The first gap of the optical superlattice −4 cos 2x + 4 cos 6x

An atom on the infinite line has H = −d²/dx² + V with V = −4 cos 2x + 4 cos 6x, of period π, in recoil units. Bound the gap between bands 1 and 2.

Bounds are rounded outwards (lower ones down, upper ones up). Percentages, and bounds on the gap for this V, come from the printed numbers.

V is even, so by Floquet theory gap n lies between the levels aₙ and bₙ that grow out of cos nx and sin nx. Here they are a₁ and b₁, of antiperiod π. Subdividing the period proves V ≥ v = −6.16, against −8 from the amplitudes alone.

a₁ is the lowest level among cos x, cos 3x, cos 5x, …, where
V cos x = −2 cos x − 2 cos 3x + 2 cos 5x + 2 cos 7x
V cos 3x = −2 cos x + 2 cos 3x − 2 cos 5x + 2 cos 9x
V cos 5x = 2 cos x − 2 cos 3x − 2 cos 7x + 2 cos 11x
Twice the mean of f(H − E)g, for f and g up to cos 5x, is the matrix

  [−1 − E, −2, 2]
  [−2, 11 − E, −2]
  [2, −2, 25 − E]

At E = −1.42 its pivots in Gaussian elimination (exact in sign) are 0.420, 2.90 and −2.65. As one is negative, min–max gives a₁ < −1.42. On the omitted waves H − E ≥ q² + v − E, where q ≥ 7 is the wave number. So the Schur complement is at least the matrix minus Σ uuᵀ/(q² + v − E), with u each wave's column of couplings. For the lower bound take E = −1.54:

omitted | u | denominator
cos 7x | (2, 0, −2) | 49 − 6.16 + 1.54 = 44.38
cos 9x | (0, 2, 0) | 81 − 6.16 + 1.54 = 76.38
cos 11x | (0, 0, 2) | 121 − 6.16 + 1.54 = 116.38

The entries that change are
(1, 1): 0.54 − 4/44.38 ≈ 0.4499
(1, 3): 2 + 4/44.38 ≈ 2.0901
(2, 2): 12.54 − 4/76.38 ≈ 12.4876
(3, 3): 26.54 − 4/44.38 − 4/116.38 ≈ 26.4155

The pivots become 0.450, 3.60 and 1.92. As none is negative, a₁ ≥ −1.54.

b₁ is the lowest level among sin x, sin 3x, sin 5x, …, where
V sin x = 2 sin x − 2 sin 3x − 2 sin 5x + 2 sin 7x
V sin 3x = −2 sin x − 2 sin 3x − 2 sin 5x + 2 sin 9x
V sin 5x = −2 sin x − 2 sin 3x − 2 sin 7x + 2 sin 11x
Up to sin 5x the matrix is

  [3 − E, −2, −2]
  [−2, 7 − E, −2]
  [−2, −2, 25 − E]

At E = 1.88 its pivots are 1.12, 1.55 and −0.496. As one is negative, b₁ < 1.88. For the lower bound take E = 1.8:

omitted | u | denominator
sin 7x | (2, 0, −2) | 49 − 6.16 − 1.8 = 41.04
sin 9x | (0, 2, 0) | 81 − 6.16 − 1.8 = 73.04
sin 11x | (0, 0, 2) | 121 − 6.16 − 1.8 = 113.04

The entries that change are
(1, 1): 1.2 − 4/41.04 ≈ 1.10253
(1, 3): −2 + 4/41.04 ≈ −1.90253
(2, 2): 5.2 − 4/73.04 ≈ 5.14524
(3, 3): 23.2 − 4/41.04 − 4/113.04 ≈ 23.06715

The pivots become 1.10, 1.52 and 0.199. As none is negative, b₁ ≥ 1.8.

So 3.22 ≤ b₁ − a₁ ≤ 3.42. With other numbers of waves in each sector:

waves | a₁ | b₁ | uncertainty/gap | time
1 | [−2.1, −0.9] | [0.7, 3.1] | 108% | 2 ms
2 | [−1.56, −1.32] | [1.67, 2.18] | 23% | 2 ms
3 | [−1.54, −1.42] | [1.802, 1.874] | 5.8% | 2 ms
4 | [−1.5194, −1.5172] | [1.808, 1.820] | 0.43% | 2 ms
5 | [−1.51920, −1.51901] | [1.80968, 1.81023] | 0.022% | 2 ms
6 | [−1.519188, −1.519142] | [1.809711, 1.809740] | 0.0023% | 2 ms
7 | [−1.51918647, −1.51918597] | [1.8097121, 1.8097146] | 9.0×10⁻⁵% | 2 ms

The gap therefore lies in [3.32889807, 3.32890107]. Against b₁ ≈ 1.80971, the upper bound from three waves, 1.87378, is 0.06407 too high and the lower one, 1.80240, is 0.00731 too low. Using the smallest denominator throughout would leave it 0.01482 too low. Aronszajn's projection of V − v on the same waves leaves it 0.00595 too low.

A band's Wannier function is centred on x = 0 if its two edges have the same parity, and on π/2 otherwise (Kohn, Zak). Certified with up to 24 waves, and rounded outwards:

band | bottom | top | centre
1 | a₀ ≥ −1.66 | a₁ ≤ −1.51 | 0
2 | b₁ ≥ 1.80 | b₂ ≤ 2.72 | 0
3 | a₂ ≥ 5.36 | b₃ ≤ 7.71 | π/2

Changing one amplitude:

amplitude of cos 6x | a₁ − b₁
−4 | [−4.14, −4.13]
0 | [−3.77, −3.76]
2 | [−3.56, −3.55]
4 | [−3.33, −3.32]
8 | [−2.84, −2.83]
12 | [−2.35, −2.34]